Raising a lower bound with dressed operators: 5 electrons in 5 orbitals of the radical [C]1=NC1 with its C1–C3 bond stretched to 1.80 Å

The radical C₂H₂N (SMILES [C]1=NC1, with its heavy atoms numbered from the left), with its C1–C3 bond stretched from 1.44 to 1.80 Å. Bond lengths in Å: C1–N 1.24; N–C3 1.38. We keep 5 electrons in 5 localized ROHF/6-31G orbitals of the doublet, and freeze the other 16. Filled in the mean field: 1 = σ(N–C3), 2 = π(C1–N). Half filled: 3 = π*(N–C3). Empty: 4 = π*(C1–N), 5 = σ*(N–C3).

Let a_p and b_p remove an up and a down electron from orbital p, and E_pq = a_p†a_q + b_p†b_q. Then H = Σ h_pq E_pq + ½ Σ (pq|rs) (E_pq E_rs − δ_qr E_ps) is defined by these rounded integrals, with h_pq = h_qp and (pq|rs) = (qp|rs) = (rs|pq). Any others are set to zero. That can drop small repulsion integrals, apart from their mean field, which we add to h. With that and the rounding, this H is only a model of the active space. Energies are in millihartree.
h11 = −2998, h22 = −2288, h33 = −1948, h44 = −1821, h55 = −1894, h13 = −68, h15 = −144, h24 = 267, h35 = −44
(11|11) = 687, (11|22) = 476, (11|33) = 456, (11|44) = 434, (11|55) = 646, (22|22) = 521, (22|33) = 342, (22|44) = 496, (22|55) = 458, (33|33) = 465, (33|44) = 331, (33|55) = 471, (44|44) = 537, (44|55) = 410, (55|55) = 661
(12|12) = 26, (13|13) = 33, (14|14) = 14, (15|15) = 154, (23|23) = 7, (24|24) = 149, (25|25) = 16, (34|34) = 8, (35|35) = 33, (45|45) = 13
(11|13) = 34, (11|15) = 21, (11|24) = −92, (11|35) = 6, (22|13) = 15, (22|15) = 92, (22|24) = −67, (22|35) = 25, (33|13) = 4, (33|15) = −54, (33|24) = −30, (33|35) = −15, (44|13) = −2, (44|15) = 75, (44|24) = 15, (44|35) = 25, (55|13) = 40, (55|15) = 16, (55|24) = −113, (55|35) = −4
(12|14) = −14, (12|25) = 16, (12|45) = −14, (13|15) = 17, (13|24) = −33, (13|35) = −17, (14|25) = −12, (14|34) = −2, (14|45) = 11, (15|24) = −57, (15|35) = 27, (25|45) = −14

E₀ is the lowest energy of this finite-basis H for 5 electrons with total spin 1/2. ⟨H⟩ is linear in the moments γ_pq = ⟨E_pq⟩ and Γ(pq|rs) = ⟨E_pq E_rs⟩ − δ_qr γ_ps, the spin-free one- and two-electron reduced density matrices (RDMs). As H is real, we can take the state to be real, with γ_pq = γ_qp and Γ(pq|rs) = Γ(rs|pq) = Γ(qp|sr). Minimizing ⟨H⟩ over all values of the moments that meet a chosen set of necessary conditions is a semidefinite program, and gives a lower bound (the variational 2-RDM method, or bootstrap).

Our operators are the excitations E_pq, the triplet excitations M_pq = √6 b_p†a_q, the singlet pairs S_pq = b_q a_p + b_p a_q, the triplet pairs T_pq = √6 a_q a_p, the hole pairs S† and T†, and c_p = √2 a_p and c†. The square roots only clear fractions. Averaging a state over all directions of its spin leaves γ and Γ unchanged, so we always do so, for trial states too. Then γ and Γ determine the averages of our operators' products. Normal ordering gives
⟨S_pq†S_rs⟩ = Γ(pr|qs) + Γ(ps|qr)
⟨T_pq†T_rs⟩ = Γ(pr|qs) − Γ(ps|qr)
For holes, add 2δ_pq w_rs + 2δ_rs w_pq − δ_ps w_rq − δ_rq w_ps to each Γ(pq|rs), where w = δ − γ.

The N-representability conditions that we impose are:
- Sum rules, two for the number of electrons and one for the total spin: Σ γ_pp = 5, Σ_r Γ(pq|rr) = 4γ_pq and Σ Γ(pq|qp) = −4.
- Box bounds: 0 ≤ γ_pp ≤ 2, 0 ≤ Γ(pp|qq) ≤ 4, and any other γ is within ±1 and Γ within ±2.
- ⟨A†A⟩ ≥ 0 for each single operator A above.
- The square O†O has ⟨O†O⟩ ≥ 0 for every real combination O of the operators in a chosen basis, so that their moment matrix ⟨A†B⟩ is positive semidefinite. It has a block for each type of operator, and the constant 1 counts as type E. Complete blocks give the P (S, T), Q (S†, T†) and G (E, M) conditions.

This H is small enough to diagonalize, so we do that first. To make a trial state, we take the main kets of the exact lowest state, and optimize and round their amplitudes. This trial state, which we don't normalize, gives an upper bound. In its kets, pq creates the singlet pair a_p†b_q† + a_q†b_p†, pp creates a_p†b_p†, and a lone p creates a_p†.
ψ = 200|11 22 3⟩ − 36|11 44 3⟩ − 14|22 55 3⟩ + 6|11 24 3⟩ − 5|24 33 1⟩ − 3|12 45 3⟩ + 3|15 24 3⟩ − 3|22 35 1⟩ + 3|22 55 1⟩ + 3|44 55 3⟩ + 2|22 33 5⟩
Its energy is U ≈ −7949.335, and its correlation energy, counted from its first ket, is 45. The orbitals hold 1.99, 1.93, 1.00, 0.07 and 0.01 electrons. By the gap we mean U minus the lower bound, and by a gain or loss a rise or fall of the lower bound. We also solve with complete blocks beforehand, and use that bound and E₀ to judge our progress and decide when to stop.

We start with these operators in the basis:
Complete blocks: E, M, T†
The bound is then −7961.91.

The solver's cost grows with the size of the moment matrix, so here we add dressed operators: fixed combinations of up to 8 terms, each of which takes only one row. To find candidates, we take the matrix that each block would have if it were complete, as 1 − θ times its value at the minimizer plus θ times its value in ψ. We search it for small submatrices with a negative eigenvalue, and round the lowest eigenvectors of the most promising. There are three ways to use each: imposing only its own square, adding it to the basis as one operator, so that it can mix with the others in its block, and adding each of its terms separately. Each way includes the one before. At each step we try each candidate as one operator, and keep the one that gains most. Afterwards we compare the three ways for the winner and a random sample of the others. Choices are made before rounding, and ties or very near ties are broken arbitrarily. Gains, losses and computed bounds follow from the rounded gaps, so a very small gain or loss shows as zero. Moments, matrix entries, weights and other diagnostics are each rounded from unrounded values, so they can disagree in the last digits, or show as zero when small. Numbers are computed in floating point unless they are called proved. Proved bounds are rounded outwards, and the windows between them come from the printed numbers, as do percentages. By the minimizer we mean the optimal moments, taken near their analytic centre if they aren't unique.

The dual solution is a certificate: it writes ⟨H⟩ as the bound plus nonnegative terms, such as weighted squares. A term's slack is its value in ψ, so the slacks add up to the gap and show where the bound, or ψ, falls short. In a tight certificate, an operator's square can therefore have a large weight only if the operator nearly annihilates ψ. A certificate's split into squares isn't unique, so squares that we quote in different places can come from different splits.

Step 1. The gap is 12.57. We try 9 candidates, and show 6.
Terms with most slack, taking at most one from each block: the square of E13 − 0.9 E35 − 0.74 E24 + 0.43 E55 + … with weight 61 has 2.0; the square of M13 − 0.93 M35 − 0.25 M15 + 0.14 M55 + … with weight 18 has 1.6.
The off-diagonal moments that lower the minimizer's energy most, relative to ψ, are Γ(15|15) = −0.19 (−0.14 in ψ; coefficient 154 in ⟨H⟩, counting every term with this moment), Γ(24|24) = −0.374 (−0.347 in ψ; coefficient 149 in ⟨H⟩) and Γ(35|35) = −0.10 (0.00 in ψ; coefficient 33 in ⟨H⟩).
The minimizer has Γ(34|34) = −0.15 (0.00 in ψ; coefficient 8 in ⟨H⟩), Γ(35|35) = −0.10 (0.00 in ψ; coefficient 33 in ⟨H⟩), Γ(23|23) = −0.18 (0.00 in ψ; coefficient 7 in ⟨H⟩), Γ(22|22) = 1.92, Γ(24|24) = −0.37, Γ(25|25) = −0.15, Γ(33|33) = 0.00, Γ(44|44) = 0.07, Γ(45|45) = 0.01 and Γ(55|55) = 0.02. For O = S33 + 0.8 S44 + 0.6 S55 + 0.3 S22,
⟨O†O⟩ = 2Γ(33|33) + 1.28Γ(44|44) + 0.72Γ(55|55) + 0.18Γ(22|22) + 3.2Γ(34|34) + 2.4Γ(35|35) + 1.2Γ(23|23) + 1.92Γ(45|45) + 0.96Γ(24|24) + 0.72Γ(25|25) = 0.45 (diagonal) − 1.38 (cross terms) = −0.93, against 0.11 in ψ.
θ | O | ⟨O†O⟩ | in ψ | gain from its square | as one operator | as separate terms
0 | S33 + 0.8 S44 + 0.6 S55 + 0.3 S22 | −0.93 | 0.11 | 2.16 | 2.16 | 3.89
0 | S33 + 0.9 S44 + 0.3 S22 | −0.68 | 0.079 | 1.23 | 1.23 | 1.52
0.7 | S33 + 0.9 S44 + 0.5 S55 + 0.2 S22 | −0.91 | 0.016 | 1.82 | 1.82 | 3.89
0 | S33 + 0.9 S55 | −0.34 | 0.022 | 1.58 | 1.58 | 1.61
0 | S33† + 0.8 S22† | −0.48 | 0.081 | 0.77 | 0.77 | 0.86
0.7 | S22† + S33† + 0.2 S44† | −0.83 | 0.003 | 1.18 | 1.18 | 1.41
We keep S33 + 0.8 S44 + 0.6 S55 + 0.3 S22. To see why S44 and S22 go together, note that S44|11 44 3⟩ = S22|11 22 3⟩. These kets have amplitudes −36 and 200 in ψ, so they cancel in S44 + 0.18 S22. Its square averages to 0.0001 in ψ, against 0.12 for S44 alone.

Step 2. The gap is 10.41. We try 11 candidates, and show 4.
Slack in each block or other part of the certificate, leaving out any that rounds to zero: E 5.2, M 4.7, S 0.4, T† 0.1.
The minimizer has Γ(23|23) = −0.16 (0.00 in ψ; coefficient 7 in ⟨H⟩) and Γ(13|13) = −0.08 (0.00 in ψ; coefficient 33 in ⟨H⟩). For A = S33†, B = S22†, C = S11† and D = S55†,
⟨A†A⟩ = 4 − 4γ33 + 2Γ(33|33) = 0.01
⟨A†B⟩ = 2Γ(23|23) = −0.32, ⟨B†B⟩ = 4 − 4γ22 + 2Γ(22|22) = 0.14
⟨A†C⟩ = 2Γ(13|13) = −0.16, ⟨B†C⟩ = 2Γ(12|12) = 0.00, ⟨C†C⟩ = 4 − 4γ11 + 2Γ(11|11) = 0.04
⟨A†D⟩ = 2Γ(35|35) = −0.19, ⟨B†D⟩ = 2Γ(25|25) = −0.28, ⟨C†D⟩ = 2Γ(15|15) = −0.37, ⟨D†D⟩ = 4 − 4γ55 + 2Γ(55|55) = 3.96
So O = A + 0.7B + 0.5C + 0.1D has ⟨O†O⟩ = −0.59, against 0.079 in ψ.
θ | O | ⟨O†O⟩ | in ψ | gain from its square | as one operator | as separate terms
0 | S33 − 0.8 S44 | −0.30 | 0.085 | 0.77 | 0.89 | 1.07
0.7 | S33 + 0.8 S55 − 0.4 S44 + 0.1 S11 | −0.48 | 0.033 | 1.47 | 1.78 | 2.89
0.7 | S22† + S33† + 0.2 S44† | −0.54 | 0.003 | 0.44 | 0.44 | 0.45
0 | S33† + 0.7 S22† + 0.5 S11† + 0.1 S55† | −0.59 | 0.079 | 0.69 | 0.69 | 1.93
We keep S33 + 0.8 S55 − 0.4 S44 + 0.1 S11. Note that S55|22 55 3⟩ = S11|11 22 3⟩. These kets have amplitudes −14 and 200 in ψ, so they cancel in S55 + 0.07 S11. Its square averages to 0.00092 in ψ, against 0.020 for S55 alone.

Step 3. The gap is 8.63. We try 13 candidates, and show 5.
Terms with most slack: the square of E24 − 0.82 E13 − 0.76 E55 + 0.94 + … with weight 75 has 1.7; the square of M15 + 0.81 M55 + 0.78 M11 + 0.46 M13 + … with weight 63 has 1.2.
Off the diagonal, the energy is lowered most by Γ(15|15) = −0.17 (−0.14 in ψ; coefficient 154 in ⟨H⟩), Γ(15|22) = 0.010 (0.029 in ψ; coefficient 184 in ⟨H⟩) and Γ(13|13) = −0.09 (0.00 in ψ; coefficient 33 in ⟨H⟩).
The minimizer has Γ(23|45) = 0.006 (0.000 in ψ; coefficient 0 in ⟨H⟩) and Γ(25|43) = −0.004 (0.000 in ψ; coefficient 0 in ⟨H⟩). For A = T24 and B = T35,
⟨A†A⟩ = Γ(22|44) − Γ(24|42) = 0
⟨A†B⟩ = Γ(23|45) − Γ(25|43) = 0.0104, ⟨B†B⟩ = Γ(33|55) − Γ(35|53) = 0.027
So O = A − 0.3B has ⟨O†O⟩ = −0.0038, against 0.0030 in ψ.
θ | O | ⟨O†O⟩ | in ψ | gain from its square | as one operator | as separate terms
0.7 | S44 + S55 − 0.6 S33 + 0.2 S22 + 0.1 S11 | −0.17 | 0.008 | 0.30 | 0.64 | 1.11
0 | S44 + S55 + 0.2 S22 + 0.1 S11 | −0.12 | 0.006 | 0.66 | 0.66 | 1.11
0 | S33† + 0.9 S22† + 0.5 S11† + 0.2 S44† | −0.71 | 0.012 | 0.25 | 0.25 | 1.64
0 | S33† + 0.9 S11† | −0.27 | 0.017 | 1.16 | 1.16 | 1.22
0 | T24 − 0.3 T35 | −0.0038 | 0.0030 | 0.02 | 0.02 | 0.03
We keep S33† + 0.9 S11†. Since S11† puts an electron into the nearly full σ(N–C3), it nearly annihilates ψ, and its square averages to only 0.020 there.

Step 4. The gap is 7.47. We try 8 candidates, and show 6.
The minimizer has Γ(23|23) = −0.131 (0.00 in ψ; coefficient 7 in ⟨H⟩), γ22 = 1.927, γ33 = 1.000, γ44 = 0.07, Γ(22|22) = 1.92, Γ(24|24) = −0.36, Γ(33|33) = 0.00, Γ(34|34) = 0.04 and Γ(44|44) = 0.07. For O = S22† + S33† + 0.2 S44†,
⟨O†O⟩ = [4 − 4γ22 + 2Γ(22|22)] + [4 − 4γ33 + 2Γ(33|33)] + 0.04[4 − 4γ44 + 2Γ(44|44)] + 4Γ(23|23) + 0.8Γ(24|24) + 0.8Γ(34|34) = 0.13 + 0.00 + 0.15 − 0.52 − 0.29 + 0.03 = −0.50, against 0.003 in ψ.
θ | O | ⟨O†O⟩ | in ψ | gain from its square | as one operator | as separate terms
0.7 | S44 + 0.9 S55 + 0.2 S22 + 0.1 S11 | −0.11 | 0.008 | 0.64 | 0.64 | 0.96
0 | S44 + S55 + 0.2 S22 + 0.1 S11 | −0.11 | 0.006 | 0.61 | 0.61 | 0.96
0.7 | S44 + 0.9 S55 − 0.7 S33 + 0.2 S22 + 0.1 S11 | −0.18 | 0.010 | 0.25 | 0.56 | 0.96
0 | S33† + 0.8 S22† | −0.33 | 0.081 | 0.07 | 0.11 | 0.16
0 | S22† + S33† + 0.2 S44† | −0.50 | 0.003 | 0.10 | 0.13 | 0.48
0 | T24 − 0.4 T35 | −0.0046 | 0.0043 | 0.01 | 0.01 | 0.02
We keep S44 + 0.9 S55 + 0.2 S22 + 0.1 S11. Since S55 takes an electron from the nearly empty σ*(N–C3), it nearly annihilates ψ, and its square averages to only 0.020 there.

Step 5. The gap is 6.83. We try 11 candidates, and show 4.
The minimizer has Γ(23|23) = −0.15 (0.00 in ψ; coefficient 7 in ⟨H⟩), γ22 = 1.92, γ33 = 1.00, γ44 = 0.08, Γ(22|22) = 1.92, Γ(24|24) = −0.36, Γ(33|33) = 0.00, Γ(34|34) = 0.02 and Γ(44|44) = 0.07. For O = S22† + S33† + 0.2 S44†,
⟨O†O⟩ = [4 − 4γ22 + 2Γ(22|22)] + [4 − 4γ33 + 2Γ(33|33)] + 0.04[4 − 4γ44 + 2Γ(44|44)] + 4Γ(23|23) + 0.8Γ(24|24) + 0.8Γ(34|34) = 0.16 + 0.00 + 0.15 − 0.60 − 0.29 + 0.02 = −0.56, against 0.003 in ψ.
θ | O | ⟨O†O⟩ | in ψ | gain from its square | as one operator | as separate terms
0 | S33 + 0.7 S44 − 0.5 S55 + 0.2 S22 − 0.1 S13 | −0.061 | 0.038 | 0.13 | 0.27 | 0.37
0 | S33 + 0.5 S44 + 0.2 S22 | −0.026 | 0.052 | 0.06 | 0.26 | 0.32
0.7 | S44 + 0.8 S33 − 0.3 S55 + 0.2 S22 | −0.037 | 0.0068 | 0.11 | 0.19 | 0.32
0 | S22† + S33† + 0.2 S44† | −0.56 | 0.003 | 0.41 | 0.51 | 0.78
We keep S22† + S33† + 0.2 S44†. Note that S22†|11 44 3⟩ = S44†|11 22 3⟩. These kets have amplitudes −36 and 200 in ψ, so they cancel in S22† + 0.18 S44†. Its square averages to 0.0001 in ψ, against 0.12 for S22† alone.

Step 6. The gap is 6.32. We try 12 candidates, and show 6.
Slack by part: E 3.3, M 2.4, S 0.3, S† 0.1, T† 0.2.
Terms with most slack: the square of M15 + 0.6 M11 + 0.57 M55 + 0.18 M13 + … with weight 108 has 1.2; the square of E24 − 0.41 E13 − 0.32 E55 + 0.3 E44 + … with weight 132 has 1.0; the square of S55 + 0.56 S44 + 0.4 S33 + 0.14 S22 + … with weight 18 has 0.32.
Off the diagonal, the energy is lowered most by Γ(15|15) = −0.160 (−0.139 in ψ; coefficient 154 in ⟨H⟩), Γ(13|24) = 0.09 (0.05 in ψ; coefficient −66 in ⟨H⟩), Γ(13|35) = 0.08 (0.02 in ψ; coefficient −34 in ⟨H⟩) and Γ(15|22) = 0.018 (0.029 in ψ; coefficient 184 in ⟨H⟩).
The minimizer has Γ(14|14) = −0.09 (0.00 in ψ; coefficient 14 in ⟨H⟩). For A = S22†, B = S11† and C = S44†,
⟨A†A⟩ = 4 − 4γ22 + 2Γ(22|22) = 0.139
⟨A†B⟩ = 2Γ(12|12) = −0.011, ⟨B†B⟩ = 4 − 4γ11 + 2Γ(11|11) = 0.03
⟨A†C⟩ = 2Γ(24|24) = −0.72, ⟨B†C⟩ = 2Γ(14|14) = −0.19, ⟨C†C⟩ = 4 − 4γ44 + 2Γ(44|44) = 3.84
So O = A + 0.8B + 0.2C has ⟨O†O⟩ = −0.055, against 0.014 in ψ.
θ | O | ⟨O†O⟩ | in ψ | gain from its square | as one operator | as separate terms
0 | S24 − 0.9 S33 − 0.7 S55 + 0.4 S44 | −0.055 | 0.027 | 0.01 | 0.04 | 0.36
0 | S22† − S33† + 0.2 S44† | −0.066 | 0.0025 | 0.12 | 0.26 | 0.27
0.7 | S22† + 0.8 S11† − 0.4 S33† + 0.2 S44† + 0.1 S55† | −0.10 | 0.010 | 0.43 | 0.54 | 0.66
0 | S11† + S22† + 0.2 S44† + 0.1 S55† | −0.10 | 0.006 | 0.53 | 0.54 | 0.66
0 | S22† + 0.8 S11† + 0.2 S44† | −0.055 | 0.014 | 0.21 | 0.26 | 0.27
0 | T24 − 0.5 T35 | −0.0089 | 0.0060 | 0.03 | 0.03 | 0.06
We keep S11† + S22† + 0.2 S44† + 0.1 S55†. Note that S11†|22 55 3⟩ = S55†|11 22 3⟩. These kets have amplitudes −14 and 200 in ψ, so they cancel in S11† + 0.07 S55†. Its square averages to 0.00046 in ψ, against 0.020 for S11† alone.

Step 7. The gap is 5.78. We try 14 candidates, and show 5.
The minimizer has Γ(12|54) = 0.006 (0.000 in ψ; coefficient −28 in ⟨H⟩) and Γ(14|52) = 0.004 (0.000 in ψ; coefficient −24 in ⟨H⟩). For A = S15† and B = S24†,
⟨A†A⟩ = 2 − γ11 − γ55 + Γ(11|55) + Γ(15|51) = 0.0014
⟨A†B⟩ = Γ(12|54) + Γ(14|52) = 0.0105, ⟨B†B⟩ = 2 − γ22 − γ44 + Γ(22|44) + Γ(24|42) = 0.013
So O = A − 0.6B has ⟨O†O⟩ = −0.0065, against 0.0089 in ψ.
θ | O | ⟨O†O⟩ | in ψ | gain from its square | as one operator | as separate terms
0 | S35 + S44 + 0.7 S24 − 0.6 S33 − 0.5 S55 − 0.2 S13 + 0.2 S22 | −0.12 | 0.042 | 0.19 | 0.22 | 0.55
0.7 | S44 − 0.9 S33 + 0.9 S35 − 0.9 S55 + 0.8 S24 + 0.2 S22 − 0.1 S13 − 0.05 S11 | −0.14 | 0.018 | 0.12 | 0.13 | 0.55
0 | S15 − 0.6 S24 | −0.0071 | 0.0078 | 0.11 | 0.18 | 0.28
0.7 | S11† + S33† − 0.7 S24† + 0.1 S55† | −0.063 | 0.010 | 0.02 | 0.10 | 0.29
0 | S15† − 0.6 S24† | −0.0065 | 0.0089 | 0.11 | 0.26 | 0.33
We keep S15† − 0.6 S24†.

Step 8. The gap is 5.52. We try 14 candidates, and show 6.
The minimizer has Γ(13|13) = −0.007 (0.000 in ψ; coefficient 33 in ⟨H⟩). For A = S33† and B = S11†,
⟨A†A⟩ = 4 − 4γ33 + 2Γ(33|33) = 0
⟨A†B⟩ = 2Γ(13|13) = −0.014, ⟨B†B⟩ = 4 − 4γ11 + 2Γ(11|11) = 0.031
So O = A + 0.4B has ⟨O†O⟩ = −0.0062, against 0.0041 in ψ.
θ | O | ⟨O†O⟩ | in ψ | gain from its square | as one operator | as separate terms
0.7 | S55 − 0.7 S24 + 0.5 S33 − 0.3 S35 − 0.2 S44 + 0.1 S13 + 0.07 S11 | −0.056 | 0.0090 | 0.32 | 0.34 | 0.58
0.7 | S55 − 0.6 S24 + 0.6 S33 + 0.07 S11 | −0.037 | 0.0063 | 0.20 | 0.28 | 0.32
0 | S33† + 0.4 S11† | −0.0062 | 0.0041 | 0.04 | 0.13 | 0.13
0 | S22† − 0.8 S13† − 0.4 S33† + 0.2 S44† + 0.1 S35† | −0.048 | 0.015 | 0.09 | 0.12 | 0.28
0.7 | S22† − 0.6 S13† + 0.2 S44† | −0.024 | 0.0040 | 0.05 | 0.10 | 0.26
0 | S33† − 0.8 S22† − 0.15 S44† | −0.020 | 0.0011 | 0.08 | 0.13 | 0.16
We keep S55 − 0.7 S24 + 0.5 S33 − 0.3 S35 − 0.2 S44 + 0.1 S13 + 0.07 S11.

With 8 dressed operators, the bound is −7954.52 and the gap is 5.18. We stop here, because the gap meets our target of 5.30. We did try 12 more candidates, which would have gained up to 0.16, but we leave them out. The operators' squares alone would leave a gap of 6.01, and their separate terms (15 operators) would leave 4.74.
For comparison, a greedy search with up to 8 plain operators picks these, with the gap after each: S22, S33, S44 and S55 → 8.68; S11 → 7.52; S11† and S33† → 6.49; S22† → 6.17.

Completing every block, which gives all of P, Q and G, would leave a gap of 4.50. Adding the T1 and T2 conditions as well, ⟨O†O + OO†⟩ ≥ 0 for every cubic O, would leave 0.862.

The sum-of-squares certificate for the conditions that we chose, rounded to rational numbers and verified in exact arithmetic, proves E₀ ≥ −7954.52. These are some of its main squares:
weight | operator | slack
503 | E15 + 0.4 E11 + 0.38 E55 − 1.28 + … | 0.3
218 | E24 + 0.21 E44 + 0.18 E42 − 0.16 E55 + … | 0.8
133 | E55 + 0.96 E11 + 0.41 E13 − 1.76 + … | 0.2
122 | M15 + 0.49 M11 + 0.45 M55 + 0.16 M13 + … | 1.1
96 | E44 + 0.98 E22 + 0.16 E35 − 2.2 + … | 0.05
36 | M24 + 0.33 M22 + 0.17 M11 − 0.17 M42 + … | 0.1
The sum E11 + E55 counts the electrons in σ(N–C3) and σ*(N–C3) together, and that number fluctuates much less than its parts: its variance is 0.0015 in ψ, against 0.024 for E11 alone.

With the trial state, we have proved −7954.52 ≤ E₀ ≤ −7949.33, a window of 5.19, or 12% of ψ's correlation energy. Our earlier diagonalization gave E₀ ≈ −7949.86, so the lower bound is off by 4.66 and the upper by 0.53.